Is there a complete gap above band 2 of a rectangular lattice with plane group pg?

An atom in the infinite continuum has H = −∇² + V with

V = 0.8 cos x + 0.8 sin x sin y − 0.6 sin 2y.

The coordinates are the phases bᵢ·r of the cell's reciprocal basis, so ∇² = ∂x² + 1.5∂y², with energies in units of ħ²b₁²/2m. Reciprocal vectors G = (h, j) have integer entries, and |G|² = h² + 1.5j². Bound Δ = min E₃(k) − max E₂(k), over the whole Brillouin zone of the primitive cell.

Bounds are rounded outwards (lower ones down, upper ones up), and squared distances are rounded up. Percentages and bounds on Δ come from the printed numbers, unless marked “before rounding” or “by slope”.

Term by term V ≥ −(0.8×1 + 0.8×1 + 0.6×1) = −2.2, and subdividing the cell proves V ≥ v = −1.61. Treated as separate oscillators (uncertified), the wells give Δ ≈ 1.4.

well at (in units of π) | per primitive cell | V | curvatures κ | quanta √(2κ) | lowest level
(1.21, 0.29) | 2 | −1.60 | 0.950, 4.14 | 1.38, 2.88 | 0.53

Symmetry and time reversal leave 1/4 of the zone, a quadrilateral with corners Γ = (0, 0), X = (1/2, 0), Y = (0, 1/2) and S = (1/2, 1/2), where |k|² ≤ 5/8. Plane waves up to a cutoff give upper bounds. On the rest H(k) ≥ d(G) = (|G| − |k|max)² − 1.61. If every d exceeds 1.3, subtracting Σ V|G⟩⟨G|V/(d − 1.3) over them (Schur) gives a lower matrix, whose levels below 1.3 are lower bounds at every k. Where a coarse search puts the edges, the two matrices give:

G² up to | waves | least d | E₂ at Γ | E₃ at (1/2, 3/10)
4 | 11 | (√5.5 − 0.791)² − 1.61 ≈ 0.8 | ≤ 0.634, no lower bound | ≤ 0.801, no lower bound
9 | 23 | (√10 − 0.791)² − 1.61 ≈ 4.0 | [0.588, 0.602] | [0.7351, 0.7452]
17.5 | 51 | (√22 − 0.791)² − 1.61 ≈ 13.6 | [0.596820, 0.596862] | [0.740098, 0.740134]
38.5 | 103 | (√40 − 0.791)² − 1.61 ≈ 29.0 | [0.596835, 0.596836] | [0.740109, 0.740110]

With 103 waves, the symmetry points and corners show that Δ ≤ 0.885 − 0.596 = 0.289:

k | levels for V = 0 | lower bands, roughly | E₂ | E₃
Γ | 0, 1 (×2) | −0.34 | [0.596, 0.597] | [1.112, 1.113]
X | 1/4 (×2), 7/4 (×4) | −0.30 | [0.376, 0.377] | [1.026, 1.027]
Y | 3/8 (×2), 11/8 (×4) | 0.002 | [0.002, 0.003] | [1.232, 1.233]
S | 5/8 (×4) | 0.04 | [0.040, 0.041] | [0.884, 0.885]

In between, use that H(k) − |k|² is affine in k. Cut the domain into six cells and freeze the two lowest states of each centre. Their top Ritz value is at least E₂ and convex in k, so the corners prove E₂ ≤ 0.738:

corners | top Ritz value there
Γ, (0, 1/4), (1/4, 1/4) | 0.738, 0.429, 0.416
Γ, (1/4, 0), (1/4, 1/4) | 0.690, 0.523, 0.468
(0, 1/4), Y, (1/4, 1/4) | 0.397, 0.042, 0.424
(1/4, 0), X, (1/4, 1/4) | 0.494, 0.411, 0.507
(1/4, 1/4), Y, S | 0.415, 0.086, 0.141
(1/4, 1/4), X, S | 0.403, 0.625, 0.257

For E₃, cut the domain afresh, and in each cell add to the lower matrix a large multiple of the projector on the centre's two lowest states. That has rank two, so the least eigenvalue μ is still at most E₃. For any point c, μ − |k − c|² is concave in k, so its least value at the corners bounds the whole cell. With rounded entries this gives E₃ ≥ 0.717, as the worst cell keeps the better bound that the same test gave on a larger cell, from which it was cut:

corners | μ there | c | squared distance to c | least difference | bound kept from a larger cell
Γ, Y, (1/4, 1/4) | 0.977, 1.149, 0.801 | (1/4, 1/4) | 0.157, 0.157, 0 | 0.801 | –
Γ, X, (1/4, 1/4) | 1.002, 0.993, 0.732 | (1/4, 1/4) | 0.157, 0.157, 0 | 0.732 | –
(1/4, 1/4), Y, S | 0.789, 1.160, 0.790 | (0.37, 0.37) | 0.036, 0.163, 0.043 | 0.747 | –
(1/4, 1/4), (3/8, 1/8), (1/2, 1/4) | 0.787, 0.874, 0.741 | (0.47, 0.25) | 0.049, 0.033, 0.001 | 0.738 | –
(1/4, 1/4), (1/2, 1/4), S | 0.801, 0.718, 0.815 | (1/2, 1/4) | 0.063, 0, 0.094 | 0.718 | –
(3/8, 1/8), X, (1/2, 1/4) | 0.896, 1.015, 0.706 | (1/2, 1/4) | 0.040, 0.094, 0 | 0.706 | 0.717 on (1/4, 1/4), X, (1/2, 1/4)

Conversely, E₂ ≥ 0.59683592 at Γ and E₃ ≤ 0.74009026 at about (0.500, 0.302), found by the bisection below, so Δ ≤ 0.14325434. The slack is the distance to that, as a share of its size. Now bisect the worst cell repeatedly, each half keeping its parent's bound if that is better. Here the corner values and distances aren't rounded. For comparison, the last column uses only that √(E + 1.61) has slope at most 1 in k, with at least as many cells.

cells | max E₂ ≤ | min E₃ ≥ | Δ ≥ | slack | time | Δ ≥, by slope
2 + 2 | 0.947 | 0.501 | −0.446 | 411% | 47 ms | −2.193
6 + 6 | 0.738 | 0.717 | −0.021 | 115% | 0.2 s | −1.195
24 + 24 | 0.5975 | 0.7392 | 0.1417 | 1.1% | 0.8 s | −0.387
100 + 100 | 0.59683594 | 0.74009017 | 0.14325423 | 7.7×10⁻⁵% | 3.5 s | −0.018

So 0.14325423 ≤ Δ ≤ 0.14325434, and the gap is complete. Before rounding, the cutoff's uncertainty in the two levels behind the upper bound makes up 91% of this interval. Discarding the cells whose bounds rule them out puts the maximum within 0.00015 of Γ and the minimum within 0.001 of (0.5, 0.302), up to symmetry, so the gap is indirect. The symmetry points and corners alone overestimate Δ by at least 0.884 − 0.597 − 0.1433 = 0.1437. The oscillator estimate is about 9.8 times the gap.

The same proof at other depths gives:

V scaled by | max E₂ | min E₃ | Δ
0.25 | [0.978, 0.979] | [0.671, 0.672] | [−0.308, −0.306]
0.5 | [0.894, 0.895] | [0.708, 0.709] | [−0.187, −0.185]
0.75 | [0.765, 0.766] | [0.732, 0.733] | [−0.034, −0.032]
1 | [0.59683592, 0.59683594] | [0.74009017, 0.74009026] | [0.14325423, 0.14325434]

The gap opens between 0.75 and 1 times this depth.